Gap of an XYZ ferromagnet at its factorizing field on the diamond lattice

Spins ½ sit on the diamond lattice (each site has 4 neighbours). H sums a term h over the bonds: P + 3Q, where P projects on 3|↑↑⟩ − 4|↓↓⟩ and Q on the singlet. Bound the least nonzero level Δ in the limit of large tori.

All bounds are rounded outwards (lower ones down, upper ones up). The percentage width comes from the printed bounds.

In Pauli matrices, h = 1 − (99/100)XX′ − (51/100)YY′ − (1/2)ZZ′ − (7/100)(Z + Z′). The two uniform products of |↑⟩ ± (√3/2)|↓⟩ have zero energy, and overlap by 1/7 per site.

Upper bounds. Call one ground state's spin 0 and the orthogonal spin 1. Then h gives 01 the energy 99/50 and 11 the energy 1/25, with amplitude −51/50 for 01 ↔ 10 and −2√3/25 for 01 ↔ 11. Waves of a few flips become orthogonal to both ground states on large tori. One flip spread evenly over all sites costs 4 × 24/25 = 96/25. The normalized uniform waves of one flip and two on bonds have the matrix [[96/25,−4√6/25], [−4√6/25,298/25]], whose lowest level gives Δ ≤ 3.83. Bloch waves of all configurations within 1, 2 moves of one flip (6, 30 per cell, 0.05 s) give 3.83, 3.82, and 99.7% of the best one's weight is on single flips. Allowing up to 4 moves gains nothing in the first 3 digits.

Lower bounds come from H² ≥ γH. In H², products of disjoint bonds are ≥ 0, and adjacent ones obey {h,h′} ≥ −c(h + h′), with c set by the worse parity sector of three spins:
on ↓↑↑, ↑↓↑, ↑↑↓, ↓↓↓: h + h′ = [[93,−75,0,−24], [−75,150,−75,0], [0,−75,93,−24], [−24,0,−24,64]]/50, {h,h′} = [[2700,−6975,6201,−2568], [−6975,11250,−6975,3600], [6201,−6975,2700,−2568], [−2568,3600,−2568,2048]]/2500, c = 0.7529 ≤ 0.753
Also h ≤ h² ≤ 3h. So each bond is left with γ = 1 − 6 × 0.753 ≈ −3.5, which proves nothing.

Knabe's argument squares the star of bonds at each site, which counts each adjacent pair once and each h² twice. The star of 4 has gap ≥ 1.304 (a root of 2500x⁴ − 49300x³ + 311553x² − 675954x + 453816). Then each bond is left with γ = 1.304 + 1.304 − 3 ≈ −0.39, which proves nothing.
The hexagons of bonds have gap ≥ 1.83. Square each instead, with weight 1/2 so that no product is overcounted, correct the count of h², and pay c for the adjacent pairs left over. Then each bond is left with γ = 3 × 1.83 − 6 ≈ −0.51, which proves nothing.

A semidefinite program instead splits H² − γH, sharing out its nearby products and each P and Q among clusters so that every cluster's operator is ≥ 0:
clusters added | shapes so far | unknown weights | Δ ≥ | seconds
three connected sites | 1 | 2 | fails (≈ −1.9) | 0.01
a site with its neighbours and all their mutual bonds | 2 | 5 | 1.29 | 0.04
loops of 6 sites | 3 | 10 | 3.68 | 0.09
all connected sets of 4 | 6 | 25 | 3.68 | 0.1
all connected sets of 5 | 12 | 87 | 3.69 | 0.3
Without the products of disjoint bonds, the last row would give 1.29.

So 3.69 ≤ Δ ≤ 3.82, a width of 3.4% of the upper bound.